Three Coulomb attractions of strengths 4, 1 and 1 between masses 1, 3 and 6

In the 3D continuum (ħ = 1), three particles with masses 1, 3 and 6 have
H = p₁²/2 + p₂²/6 + p₃²/12 − 4/r₁₂ − 1/r₁₃ − 1/r₂₃.
E is the bottom of the spectrum at zero total momentum.

Final and intermediate bounds are rounded outwards (lower ones down, upper ones up), with their coefficients rounded in the safe direction. Gaps come from the printed bounds.

1. Pairs. If the momentum k is conjugate to a separation r, then ak² − g/r is a hydrogen atom, so at least −g²/(4a). A sum of such terms is at least the sum of their minima. If each particle splits its kinetic energy equally among its pairs, they get a = 1/3, 7/24, 1/8, and E ≥ −(16/(1/3) + 1/(7/24) + 1/(1/8))/4 = −104/7 ≥ −14.858.

2. Pairs at zero total momentum. Each of these momenta is conjugate to its pair's separation, and is squared using p₁ + p₂ + p₃ = 0:
k₁₂ = 0.72p₁ − 0.28p₂, k₁₂² = 0.72p₁² + 0.28p₂² − 0.2016p₃²
k₁₃ = p₁/2 − p₃/2, k₁₃² = p₁²/2 − p₂²/4 + p₃²/2
k₂₃ = p₂/4 − 3p₃/4, k₂₃² = −3p₁²/16 + p₂²/4 + 3p₃²/4
The kinetic energy is at least 0.612k₁₂² + 0.177k₁₃² + 0.157k₂₃², term by term:
p₁²: 0.72·0.612 + (1/2)·0.177 − (3/16)·0.157 ≤ 1/2
p₂²: 0.28·0.612 − (1/4)·0.177 + (1/4)·0.157 ≤ 1/6
p₃²: −0.2016·0.612 + (1/2)·0.177 + (3/4)·0.157 ≤ 1/12
So E ≥ −(16/0.612 + 1/0.177 + 1/0.157)/4 ≥ −9.541.

3. Local energy. The positive ψ = exp(−3r₁₂ − 6r₁₃/7 − 2r₂₃) cancels every 1/r, and by Barta's inequality E is at least the least value of
Hψ/ψ = −6 − 3/7 − 1 − (18/7)·cos θ₁ − 2·cos θ₂ − (2/7)·cos θ₃,
where θᵢ is the triangle's angle at i. With unit vectors eᵢ along the opposite sides, taken round the triangle, Σ wᵢ cos θᵢ = w₁w₂w₃(Σ 1/wᵢ² − |Σ eᵢ/wᵢ|²)/2. Here that vector's length is at least 7/2 − 7/18 − 1/2 ≥ 0, so the cosine terms are largest on a line with particle 3 in the middle, where they give 18/7 + 2 − 2/7 = 30/7. So E ≥ −11.715.

4. A trial state. Any state's mean energy bounds E from above. Put r₁₂ = x + y, r₁₃ = x + z, r₂₃ = y + z, with volume r₁₂r₁₃r₂₃ dx dy dz. For the weight exp(−αx − βy − γz), let Π = αβγ. In units of 1/Π³, the overlap (the integral of 1) is 2(α + β + γ)(αβ + αγ + βγ) − 4Π, and the integral of 1/r₁₂ is 2α²β² + (α + β + γ)Π. By parts, ψ = e^(−F) has ⟨p²⟩ = ⟨∇²F⟩/2. Take ψ = exp(−4r₁₂ − 3r₁₃/2 − 7r₂₃/2).
ψ² has (α, β, γ) = (11, 15, 10), Π = 1650 and overlap 2·36·425 − 4·1650 = 24000. 1/r₁₂ gives 2·165² + 59400 = 113850, 1/r₁₃ gives 2·110² + 59400 = 83600 and 1/r₂₃ gives 2·150² + 59400 = 104400.
Then p₁² gives 4·113850 + (3/2)·83600 = 580800, p₂² gives 4·113850 + (7/2)·104400 = 820800 and p₃² gives (3/2)·83600 + (7/2)·104400 = 490800. The kinetic energy is (1/2)·580800 + (1/6)·820800 + (1/12)·490800 = 468100 and the net attraction is 4·113850 + 83600 + 104400 = 643400.
Multiplying the exponents by λ gives ⟨H⟩ ≤ 19.505λ² − 26.808λ. At λ ≈ 0.6872, E ≤ −26.808²/(4·19.505) ≤ −9.211.

Result: −9.541 ≤ E ≤ −9.211. Relative to the trial state's total binding, 9.211, the gaps are 61.3% (equal shares), 3.6% (tuned shares) and 27.2% (local energy). A large basis gives −9.247 (uncertified), 0.294 above the lower bound and 0.036 below the upper.

Since ⟨k²⟩ ≥ ⟨1/r⟩², step 2 also shows that the true ground state has Σ a(⟨1/r⟩ − g/(2a))² ≤ 9.541 − 9.211 = 0.33. Hence
⟨1/r₁₂⟩ lies within √(0.33/0.612) of 4/(2·0.612), so between 2.53 and 4.01; the trial state has 3.26.
⟨1/r₁₃⟩ lies within √(0.33/0.177) of 1/(2·0.177), so between 1.45 and 4.20; the trial state has 2.39.
⟨1/r₂₃⟩ lies within √(0.33/0.157) of 1/(2·0.157), so between 1.73 and 4.64; the trial state has 2.99.

Second case. Three particles with masses 1, 3 and 6 have
H = p₁²/2 + p₂²/6 + p₃²/12 − 4/r₁₂ − 2/r₁₃ − 1/r₂₃.

1. Pairs. If each particle splits its kinetic energy equally among its pairs, they get a = 1/3, 7/24, 1/8, and E ≥ −(16/(1/3) + 4/(7/24) + 1/(1/8))/4 = −122/7 ≥ −17.429.

2. Pairs at zero total momentum.
k₁₂ = 2p₁/3 − p₂/3, k₁₂² = 2p₁²/3 + p₂²/3 − 2p₃²/9
k₁₃ = 0.55p₁ − 0.45p₃, k₁₃² = 0.55p₁² − 0.2475p₂² + 0.45p₃²
k₂₃ = 0.4p₂ − 0.6p₃, k₂₃² = −0.24p₁² + 0.4p₂² + 0.6p₃²
The kinetic energy is at least 0.558k₁₂² + 0.288k₁₃² + 0.129k₂₃², term by term:
p₁²: (2/3)·0.558 + 0.55·0.288 − 0.24·0.129 ≤ 1/2
p₂²: (1/3)·0.558 − 0.2475·0.288 + 0.4·0.129 ≤ 1/6
p₃²: −(2/9)·0.558 + 0.45·0.288 + 0.6·0.129 ≤ 1/12
So E ≥ −(16/0.558 + 4/0.288 + 1/0.129)/4 ≥ −12.579.

3. Local energy. The positive ψ = exp(−3r₁₂ − 12r₁₃/7 − 2r₂₃) cancels every 1/r, and by Barta's inequality E is at least the least value of
Hψ/ψ = −6 − 12/7 − 1 − (36/7)·cos θ₁ − 2·cos θ₂ − (4/7)·cos θ₃,
where θᵢ is the triangle's angle at i. With unit vectors eᵢ along the opposite sides, taken round the triangle, Σ wᵢ cos θᵢ = w₁w₂w₃(Σ 1/wᵢ² − |Σ eᵢ/wᵢ|²)/2. Here that vector's length is at least 7/4 − 7/36 − 1/2 ≥ 0, so the cosine terms are largest on a line with particle 3 in the middle, where they give 36/7 + 2 − 4/7 = 46/7. So E ≥ −15.286.

4. A trial state. Take ψ = exp(−3r₁₂ − 2r₁₃ − 7r₂₃/2).
ψ² has (α, β, γ) = (10, 13, 11), Π = 1430 and overlap 2·34·383 − 4·1430 = 20324. 1/r₁₂ gives 2·130² + 48620 = 82420, 1/r₁₃ gives 2·110² + 48620 = 72820 and 1/r₂₃ gives 2·143² + 48620 = 89518.
Then p₁² gives 3·82420 + 2·72820 = 392900, p₂² gives 3·82420 + (7/2)·89518 = 560573 and p₃² gives 2·72820 + (7/2)·89518 = 458953. The kinetic energy is (1/2)·392900 + (1/6)·560573 + (1/12)·458953 = 3937499/12 and the net attraction is 4·82420 + 2·72820 + 89518 = 564838.
Multiplying the exponents by λ gives ⟨H⟩ ≤ 16.1448λ² − 27.7916λ. At λ ≈ 0.8607, E ≤ −27.7916²/(4·16.1448) ≤ −11.960.

Result: −12.579 ≤ E ≤ −11.960. Relative to the trial state's total binding, 11.960, the gaps are 45.7% (equal shares), 5.2% (tuned shares) and 27.8% (local energy). A large basis gives −12.028 (uncertified).

Since ⟨k²⟩ ≥ ⟨1/r⟩², step 2 also shows that the true ground state has Σ a(⟨1/r⟩ − g/(2a))² ≤ 12.579 − 11.960 = 0.619. Hence
⟨1/r₁₂⟩ lies within √(0.619/0.558) of 4/(2·0.558), so between 2.53 and 4.64; the trial state has 3.49.
⟨1/r₁₃⟩ lies within √(0.619/0.288) of 2/(2·0.288), so between 2.00 and 4.94; the trial state has 3.08.
⟨1/r₂₃⟩ lies within √(0.619/0.129) of 1/(2·0.129), so between 1.68 and 6.07; the trial state has 3.79.

Third case. Three particles with masses 1, 3 and 6 have
H = p₁²/2 + p₂²/6 + p₃²/12 − 4/r₁₂ − 3/r₁₃ − 1/r₂₃.

1. Pairs. If each particle splits its kinetic energy equally among its pairs, they get a = 1/3, 7/24, 1/8, and E ≥ −(16/(1/3) + 9/(7/24) + 1/(1/8))/4 = −152/7 ≥ −21.72.

2. Pairs at zero total momentum.
k₁₂ = 0.6p₁ − 0.4p₂, k₁₂² = 0.6p₁² + 0.4p₂² − 0.24p₃²
k₁₃ = 0.6p₁ − 0.4p₃, k₁₃² = 0.6p₁² − 0.24p₂² + 0.4p₃²
k₂₃ = p₂/2 − p₃/2, k₂₃² = −p₁²/4 + p₂²/2 + p₃²/2
The kinetic energy is at least 0.504k₁₂² + 0.374k₁₃² + 0.109k₂₃², term by term:
p₁²: 0.6·0.504 + 0.6·0.374 − (1/4)·0.109 ≤ 1/2
p₂²: 0.4·0.504 − 0.24·0.374 + (1/2)·0.109 ≤ 1/6
p₃²: −0.24·0.504 + 0.4·0.374 + (1/2)·0.109 ≤ 1/12
So E ≥ −(16/0.504 + 9/0.374 + 1/0.109)/4 ≥ −16.25.

3. Local energy. The positive ψ = exp(−3r₁₂ − 18r₁₃/7 − 2r₂₃) cancels every 1/r, and by Barta's inequality E is at least the least value of
Hψ/ψ = −6 − 27/7 − 1 − (54/7)·cos θ₁ − 2·cos θ₂ − (6/7)·cos θ₃,
where θᵢ is the triangle's angle at i. With unit vectors eᵢ along the opposite sides, taken round the triangle, Σ wᵢ cos θᵢ = w₁w₂w₃(Σ 1/wᵢ² − |Σ eᵢ/wᵢ|²)/2. Here that vector's length is at least 7/6 − 7/54 − 1/2 ≥ 0, so the cosine terms are largest on a line with particle 3 in the middle, where they give 54/7 + 2 − 6/7 = 62/7. So E ≥ −19.72.

4. A trial state. Take ψ = exp(−3r₁₂/2 − 3r₁₃/2 − 2r₂₃).
ψ² has (α, β, γ) = (6, 7, 7), Π = 294 and overlap 2·20·133 − 4·294 = 4144. 1/r₁₂ gives 2·42² + 5880 = 9408, 1/r₁₃ gives 2·42² + 5880 = 9408 and 1/r₂₃ gives 2·49² + 5880 = 10682.
Then p₁² gives (3/2)·9408 + (3/2)·9408 = 28224, p₂² gives (3/2)·9408 + 2·10682 = 35476 and p₃² gives (3/2)·9408 + 2·10682 = 35476. The kinetic energy is (1/2)·28224 + (1/6)·35476 + (1/12)·35476 = 22981 and the net attraction is 4·9408 + 3·9408 + 10682 = 76538.
Multiplying the exponents by λ gives ⟨H⟩ ≤ 5.5457λ² − 18.469λ. At λ ≈ 1.665, E ≤ −18.469²/(4·5.5457) ≤ −15.37.

Result: −16.25 ≤ E ≤ −15.37. Relative to the trial state's total binding, 15.37, the gaps are 41.3% (equal shares), 5.7% (tuned shares) and 28.3% (local energy). A large basis gives −15.48 (uncertified).

Since ⟨k²⟩ ≥ ⟨1/r⟩², step 2 also shows that the true ground state has Σ a(⟨1/r⟩ − g/(2a))² ≤ 16.25 − 15.37 = 0.88. Hence
⟨1/r₁₂⟩ lies within √(0.88/0.504) of 4/(2·0.504), so between 2.64 and 5.29; the trial state has 3.78.
⟨1/r₁₃⟩ lies within √(0.88/0.374) of 3/(2·0.374), so between 2.47 and 5.55; the trial state has 3.78.
⟨1/r₂₃⟩ lies within √(0.88/0.109) of 1/(2·0.109), so between 1.74 and 7.43; the trial state has 4.29.